An infinite chain of crossed dimers of S, with a cell of 6.1 bohr and model ions

The chain runs along x with period a = 6.1 bohr, and each cell holds S at ±(0, 2.1, 0), ±(1/2, 0, 2.1), given as (x/a, y, z) with y and z in bohr. The atoms are clamped model ions, with Z = 6, r_c = 0.8 for S. They repel as point charges, and attract an electron by −Z[erf(2r/r_c + 2) + erf(2r/r_c − 2)]/2r. Electrons, N = 24 per cell, move in all of three-dimensional space with kinetic energy p²/2 and repulsion 1/r (atomic units). Bound the ground-state energy per cell, e, in the limit of long periodic supercells. Then do the same for a second geometry (dimerized chain), with N = 12. That chain runs along x with period a = 8.3 bohr, and each cell holds S at ±(0.225, 0, 0), given as (x/a, y, z) with y and z in bohr.

Bounds are rounded outwards (lower ones down, upper ones up). Gaps, percentages and bounds on energy differences come from the printed numbers.

From below. Replace the repulsion by erf(r/s)/r with s = 1.3, which is smaller and has a positive Fourier transform. Its energy then lies above its tangent at any reference charge (Onsager). Neutralize each ion by Gaussian clouds ∝ exp(−r²/w²), with the charges 6 (w = 1.7). The electrons become independent, and a cloud of charge q adds q erf(r/√(w² + s²))/r to its ion's potential, which makes it short-ranged:

r | 0.4 | 0.8 | 2 | 4
S | 1.9 | −0.73 | −0.56 | −0.012

The constants per cell are −N/(s√π) = −10.416 for the electrons' self-energy, −29.725 for the clouds', and 2.418 from the leftover repulsions Σqq′ erfc(d/√(w² + w′² + s²))/d between sites at distance d. They come from these pairs, at unrounded d:

pair | d | number per cell | energy
S–S | 4.200 | 2 | 0.510
S–S | 4.257 | 8 | 1.868
S–S | 6.100 | 4 | 0.038
S–S | 7.406 | 4 | 0.002
others | – | – | 2×10⁻⁵

Neumann walls can only lower the levels, so cut space at a centred tube of cross-section 14 × 14. Outside it the potential exceeds −0.0015, so nothing there lies below the Fermi level, −0.00736. Each screened ion's potential is negative from the walls on, so adding its mirror images lowers the potential inside and makes it periodic. Those bands are certified with 4381 cosine and plane waves, where a Schur complement for the others costs 0.014, and on 18 k-points, where concavity in k costs 0.0098. With both allowances they sum to at least −7.988, and the occupied ones, with all but the farthest waves' part of that complement, are:

band | parity | near k = 0 | sampled range | electrons | energy
1 | even in y, even in z | −0.886 | −0.886 to −0.774 | 2 | −1.688
2 | even in y, even in z | −0.468 | −0.746 to −0.468 | 2 | −1.214
3 | odd in y, even in z | −0.603 | −0.603 to −0.551 | 2 | −1.158
4 | even in y, odd in z | −0.603 | −0.603 to −0.551 | 2 | −1.158
5 | even in y, even in z | −0.354 | −0.354 to −0.246 | 2 | −0.587
6 | odd in y, even in z | −0.110 | −0.344 to −0.110 | 2 | −0.489
7 | even in y, odd in z | −0.110 | −0.344 to −0.110 | 2 | −0.489
8 | even in y, even in z | −0.272 | −0.272 to −0.241 | 2 | −0.512
9 | odd in y, odd in z | −0.223 | −0.223 to −0.114 | 2 | −0.365
10 | even in y, even in z | −0.197 | −0.197 to −0.011 | 2 | −0.170
11 | odd in y, odd in z | 0.057 | −0.087 to 0.077 | 0.66 | −0.038
12 | even in y, odd in z | −0.074 | −0.074 to 0.022 | 1.32 | −0.050
13 | odd in y, even in z | −0.074 | −0.074 to 0.022 | 1.32 | −0.050
14 | even in y, even in z | 0.043 | −0.015 to 0.053 | 0.44 | −0.005
15 | odd in y, even in z | −0.007 | −0.007 to 0.138 | 0.13 | −0.0009
16 | even in y, odd in z | −0.007 | −0.007 to 0.138 | 0.13 | −0.0009
The energies total −7.975. Concavity, the farthest waves and rounding take off another 0.013.

From above. Take Bloch orbitals that vanish on the walls (3914 waves, periodic parts frozen around each of 6 k-points). Confining the electric field to the tube can only raise its energy (Thomson), which bounds the electrostatics by an Ewald sum over mirror images, whose cores only repel. The freezing damps exchange at separation r by no more than a factor 1 − (r/20)², and what lies beyond is negative and dropped.

trial state | kinetic | ions and Hartree ≤ | exchange ≤ | e ≤ | time
unpolarized | 14.499 | −44.470 | −7.739 | −37.71 | 12 s

The lower bound depends on the clouds as follows, each with its own s. The sums list the three constants in the order above, and gaps are relative to the trial state's exchange energy.

clouds | s | constants + bands | e ≥ | gap to −37.71, over 7.739 | time
points (w = 0) | 2.1 | −6.448 − 38.687 + 0.362 − 7.066 | −51.84 | 183% | 5 s
6 (w = 1.7) | 1.3 | −10.416 − 29.725 + 2.418 − 7.988 | −45.72 | 104% | 5 s

At fixed clouds, s trades two losses, measured here in the best trial state: the dropped repulsion erfc(r/s)/r, mirror images included, and the energy of the density's fluctuations about its mean.

s | dropped repulsion | fluctuations | constants + bands | e ≥
0.59 | 0.618 | 15.7 | −22.950 − 32.819 + 1.309 − 2.222 | −56.69
0.91 | 1.53 | 8.25 | −14.880 − 31.605 + 1.675 − 3.889 | −48.70
1.3 | 3.27 | 4.54 | −10.416 − 29.725 + 2.418 − 7.988 | −45.72
1.6 | 5.07 | 3.12 | −8.463 − 28.132 + 3.263 − 12.989 | −46.33
2 | 8.03 | 2.06 | −6.770 − 25.979 + 4.807 − 21.007 | −48.95

The walls can also be moved in. The spreads are the electrons' uncertified rms y and z.

tube | potential outside ≥ | e ≥ (Neumann) | spread | e ≤ (Dirichlet) | spread
10 × 10 | −0.12 | −46.36 | some at the floor | −37.19 | 1.87, 1.84
12 × 12 | −0.016 | −45.77 | some at the floor | −37.62 | 1.92, 1.92
14 × 14 | −0.0015 | −45.72 | 1.98, 1.98 | −37.71 | 1.94, 1.94

So −45.72 ≤ e ≤ −37.71, a gap of 0.334 per electron. Per cell it is 104% of the trial exchange energy and 21% of the upper bound's size. Narrowing the tube to 10 × 10 costs 0.64 below and 0.52 above, and there the proved floor outside, which is not sharp, limits the Fermi level. At s = 1.3 the two losses make up 40.8% and 56.7% of the gap, and the band sum's allowances 0.3%, which leaves 2.2% for the rest.

The second chain. With s = 1.4 and the clouds 6 (w = 1.7), the pair terms include 0.555 from 1 S–S at 3.735 and 0.160 from 1 S–S at 4.565. In a tube of 10 × 10, the floor outside is −0.0032 and the bands fill to −0.0582:

band | parity | near k = 0 | sampled range | electrons | energy
1 | even in y, even in z | −0.752 | −0.752 to −0.730 | 2 | −1.484
2 | even in y, even in z | −0.491 | −0.590 to −0.491 | 2 | −1.089
3 | even in y, even in z | −0.355 | −0.355 to −0.134 | 2 | −0.510
4 | odd in y, even in z | −0.207 | −0.207 to −0.173 | 2 | −0.385
5 | even in y, odd in z | −0.207 | −0.207 to −0.173 | 2 | −0.385
6 | odd in y, even in z | −0.006 | −0.099 to −0.006 | 1 | −0.081
7 | even in y, odd in z | −0.006 | −0.099 to −0.006 | 1 | −0.081
The energies total −4.015. Concavity, the farthest waves and rounding take off another 0.006.

trial state | kinetic | ions and Hartree ≤ | exchange ≤ | e ≤ | time
unpolarized | 6.727 | −22.020 | −3.718 | −19.01 | 5 s

clouds | s | constants + bands | e ≥ | gap to −19.01, over 3.718 | time
points (w = 0) | 2.2 | −3.077 − 18.464 + 0.184 − 3.997 | −25.36 | 171% | 4 s
6 (w = 1.7) | 1.4 | −4.836 − 14.601 + 0.715 − 4.021 | −22.75 | 101% | 4 s

s | dropped repulsion | fluctuations | constants + bands | e ≥
0.63 | 0.308 | 7.30 | −10.746 − 16.345 + 0.398 − 1.052 | −27.75
0.98 | 0.756 | 3.75 | −6.908 − 15.646 + 0.506 − 1.909 | −23.96
1.4 | 1.55 | 2.05 | −4.836 − 14.601 + 0.715 − 4.021 | −22.75
1.8 | 2.51 | 1.29 | −3.761 − 13.526 + 1.008 − 6.797 | −23.08
2.1 | 3.33 | 0.959 | −3.224 − 12.725 + 1.287 − 9.089 | −23.76

tube | potential outside ≥ | e ≥ (Neumann) | spread | e ≤ (Dirichlet) | spread
6 × 6 | −0.22 | −23.50 | some at the floor | −18.11 | 1.06, 1.08
8 × 8 | −0.031 | −22.84 | 1.31, 1.31 | −18.88 | 1.18, 1.21
10 × 10 | −0.0032 | −22.75 | 1.29, 1.29 | −19.01 | 1.26, 1.24

So −22.75 ≤ e ≤ −19.01, a gap of 0.312 per electron. Per atom (4 in the first cell and 2 in the second), the second energy minus the first lies between −1.95 and 1.93, though the upper bounds alone differ by −0.08.